Second-order bounds on the N4–C6 spin correlation in 1,2,4,5-tetrazine

1,2,4,5-Tetrazine, C₂H₂N₄, is the planar ring N–N–CH–N–N–CH, numbered 1 to 6 in that order. The ring atoms lie on a circle in the yz plane, with z pointing from its centre to the middle of N1–N2 and numbers increasing from +z towards +y, and outside bonds are radial. Its bonds, and their symmetric copies, are N1–N2 = 1.31, N2–C3 = 1.33 and C–H = 1.09 Å. Ĥ is the Coulomb Hamiltonian of 6 π electrons (36 more are frozen) in 6 orbitals: π₁² π₂² π₃² of Hartree–Fock (RHF) in cc-pVDZ, and the 3 virtual π combinations closest to the STO-3G space. Its rounded integrals define a finite-basis problem, not the continuum one. Energies are in Eh, with totals counted from E(RHF) = −294.611 Eh. The Fock levels are π₁ −0.645, π₂ −0.489, π₃ −0.436 (31% each on C3 and C6), π₄ 0.112, π₅ 0.164 (35% each on C3 and C6) and π₆ 0.373 (19% each on C3 and C6). Percentages are uncertified weights of orbitals on atoms and, below, of vectors in excitations i → a of the RHF determinant (only the largest are listed).

ψ is the lowest of 52 ¹Ag states (in D₂h), and A is the N4–C6 spin correlation, the scalar product of the π spins on the two atoms, averaged over its D₂h images. Operators are projected on these states. Atomic orbitals are the valence STO-3G functions, projected on the active orbitals and Löwdin-orthogonalized. Enclose ⟨A⟩ in ψ with a width quadratic in the error of the trial states φ: Ritz vectors in the Hartree–Fock determinant's Krylov spaces. A sharp floor under the second level may be used. Bounds are rounded outwards. Widths are taken from the printed bounds; other table entries, intermediate steps and diagnostics use unrounded values.

As exceptions, shares of the width and ratios quoted in the text come from the printed numbers. The bound s on the sine of φ's angle to ψ is rounded up.

On the ¹Ag states, verified factorizations give A₋ = −0.5 ≤ A ≤ A₊ = 0.25. The second ¹Ag level (25% π₃ → π₆), rounded down, is β = 0.292. A verified Cholesky factorization of Ĥ − β plus a rank-one term proves that only ψ lies below it (this step needs the whole matrix, and is not timed below). Let E and a be the means in φ, r = (Ĥ − E)φ, σ = ‖r‖ and f = (A − a)φ. By Temple and Eckart, the sine of φ's angle to ψ is at most s = σ/√(σ² + (β − E)²).

For x ⊥ φ, subtracting [Ĥ, |x⟩⟨φ| − |φ⟩⟨x|] from A leaves ⟨A⟩ unchanged since ψ is an eigenstate (the hypervirial theorem). In φ, the mean becomes a′ = a − 2⟨r, x⟩ and the spread ρ = ‖f − Kx‖, where K is Ĥ − E projected off φ. Splitting ψ along and across φ then puts ⟨A⟩ between a′ ∓ 2sρ + s²(A∓ − a′ ∓ 2σ‖x‖), and solving Kx ≈ f removes the term linear in s.

Krylov 6 has E = −0.0891 and σ = 0.002777, so s = 0.002777/√(0.002777² + 0.3811²) ≈ 0.00729. It has a = 0.0575152, ‖f‖ = 0.1497 and ⟨r, f⟩ = −2.05×10⁻⁵. On f, K has mean 0.67447 and root mean square 0.70750, so the best multiple is x = (0.67447/0.70750²) f = 1.35 f, with ρ = 0.1497×√(1 − (0.67447/0.70750)²) ≈ 0.0452. With x minimizing ρ among m vectors f, Kf, …:
m | ms | ρ | ‖x‖ | a′ | 2sρ | lower | upper
0 | – | 0.150 | 0 | 0.0575152 | 0.00218 | 0.0553 | 0.0598
1 | 0.2 | 0.0452 | 0.202 | 0.0575705 | 0.000659 | 0.0568 | 0.0583
2 | 0.8 | 0.0145 | 0.238 | 0.0575445 | 0.000211 | 0.05730 | 0.05777
4 | 1 | 0.00293 | 0.245 | 0.0575358 | 4.27×10⁻⁵ | 0.05746 | 0.05759
8 | 2 | 0.000151 | 0.246 | 0.0575282 | 2.19×10⁻⁶ | 0.057496 | 0.057541

At m = 8 the bounds are 0.0575282 − 2.19×10⁻⁶ − 5.31×10⁻⁵×(0.5575 + 0.0014) and 0.0575282 + 2.19×10⁻⁶ + 5.31×10⁻⁵×(0.1925 + 0.0014). The two terms in ρ are then 9.7% of the width, against 97% at m = 0. The last x is 26% π₃² → π₅², 16% π₂ π₃ → π₄ π₅ and 13% π₁ π₃ → π₅ π₆, and its largest contributions to a′ − a are −6.7×10⁻⁵ (π₃² → π₅²), −6.7×10⁻⁵ (π₂ π₃ → π₄ π₅) and −4.3×10⁻⁵ (π₃² → π₆²).

Diagonalization gives 0.0575260, from which these errors are counted. Each row uses the first m within 15% of its best width, and the last column divides its width by 0.0576, the distance from RHF's −0.0001 to the uncertified true 0.0575 (A₋ or A₊ marks a bound no better than that):
φ | dimension | σ | s | error of a | of the last a′ | width at m = 0 | m used | lower | upper | relative width
RHF | 1 | 0.263 | 0.669 | −0.058 | 0.0046 | 0.65 | 2 | −0.29 | 0.23 | 9.0
Krylov 2 | 2 | 0.117 | 0.306 | −0.028 | 0.00051 | 0.25 | 4 | −0.002 | 0.084 | 1.5
Krylov 4 | 4 | 0.0266 | 0.0699 | −0.0021 | 4.9×10⁻⁵ | 0.047 | 8 | 0.0547 | 0.0586 | 0.068
Krylov 6 | 6 | 0.00278 | 0.00729 | −1.1×10⁻⁵ | 1.6×10⁻⁶ | 0.0045 | 8 | 0.057496 | 0.057541 | 0.00078
Krylov 8 | 8 | 0.000597 | 0.00157 | 6.7×10⁻⁵ | 1.7×10⁻⁷ | 0.00095 | 16 | 0.0575247 | 0.0575267 | 3.5×10⁻⁵

From Krylov 2 to Krylov 8, s falls 190-fold, the plain width 260-fold and the corrected one 43000-fold. The RHF value, −0.00012675, is first excluded by Krylov 4, and Krylov 8 proves that correlation in this space raises ⟨A⟩ by 0.0576514 to 0.0576535. ⟨A⟩ is positive, as Krylov 4 is the first to prove; RHF has it wrong.